Stark shift of dibromoketene at 5 kV/cm

Treat dibromoketene (SMILES O=C=C(Br)Br) as a rigid rotor with principal axes a, b and c, ignoring nuclear spin. Its calculated dipole (B3LYP/def2-SVPD) is 0.61 D along the b axis. With no angular momentum about the field, a state is a function of the field's direction n = (x, y, z) in the frame (a, b, c). In GHz, with its rounded rotational constants, a coupling of 0.5034 per D·kV/cm and L = −i n×∇ on the unit sphere,

H = 2.37 L_x² + 1.17 L_y² + 0.784 L_z² − 1.54y.

Bound its lowest eigenvalue E, and how well 5 kV/cm orients the dipole. All claims are about this model, not about experiment.

Bounds, including derived ones and any figure marked "at least", are rounded outwards (lower ones down, upper ones up). Gaps and percentages come from the printed bounds.

The field term alone gives E ≥ −1.54. To use the kinetic energy, take Barta's bound E ≥ min Hψ/ψ with ψ = exp(k·n). The linear part of this local energy is (3.154k_y − 1.54)y, when k_x = k_z = 0, and the rest is −2.37(n×k)_x² − 1.17(n×k)_y² − 0.784(n×k)_z². Cancelling the linear part, with k ≈ (0, 0.488, 0), proves E ≥ −0.566. The better choice k = (0, 0.4, 0) has

Hψ/ψ ≈ −0.2784y − 0.1254x² − 0.3792z².

Add 0.38(x² + y² + z² − 1), which is zero, and complete the squares:

0.2546x² + 0.38(y − 0.3663)² + 0.0008z² − 0.431.

Done in exact fractions, this gives E ≥ −0.431.

From above, k = (0, 0.46, 0) has |⟨n⟩| = coth 2|k| − 1/(2|k|) = 0.290649, with |k| = 0.460000, and energy (0.290649/0.460000)(1.577·0.46² − 1.54·0.46). Hence E ≤ −0.2367.

For a convergent ladder, keep the spherical harmonics up to J, and within the rest replace the field term by its minimum, −1.54. That lowers H and leaves only shell J + 1 coupled; higher shells lie above 0.784(J + 2)(J + 3) − 1.54. At J = 0 the coupled levels solve E = −1.54²/[3(1.614 − E)], the rest of shell 1 lies at 0.414 and 2.000, and the bound is the least of all these.

J | lower | Ritz (upper) | gap/|E| | time
0 | −0.40 | 0 | 168% | 5 ms
1 | −0.2394 | −0.2333 | 2.6% | 7 ms
2 | −0.238144 | −0.238115 | 0.012% | 7 ms
3 | −0.23813990 | −0.23813983 | 2.9×10⁻⁵% | 7 ms
4 | −0.23813989 | −0.23813988 | 4.2×10⁻⁶% | 8 ms

So the exponentials miss E by 81% from below and 0.60% from above, and the ladder passes them at J = 0 and J = 2. Second-order perturbation theory, −(1.54²/3.154)/3 = −0.2506, is too low by at least 0.012. Harmonic libration about the field, with quanta 1.554 and 2.702, gives half their sum less 1.54, or 0.588, too high by at least 0.82.

E is concave in the field, and its slope against the relative field is −1.54⟨cos⟩, for the angle between dipole and field. At 4.95 and 5.05 kV/cm it is at least −0.23362 and −0.242698, against at most −0.238139 midway. So (−0.23362 + 0.238139)/0.01 ≤ 1.54⟨cos⟩ ≤ (−0.238139 + 0.242698)/0.01, and for dibromoketene ⟨cos⟩ lies in [0.2934, 0.2961]. The next eigenvalue of this H, 1.954 above E without a field, lies in [1.854621, 1.854622] by the last row's matrices, which is 2.09276 to 2.09277 above it.

Gaps and ratios use the printed bounds unless stated. Intermediate decimals and uncertified values are each rounded from full precision. The comparisons with E use the table's best bounds, which are tighter than the worked exponentials'.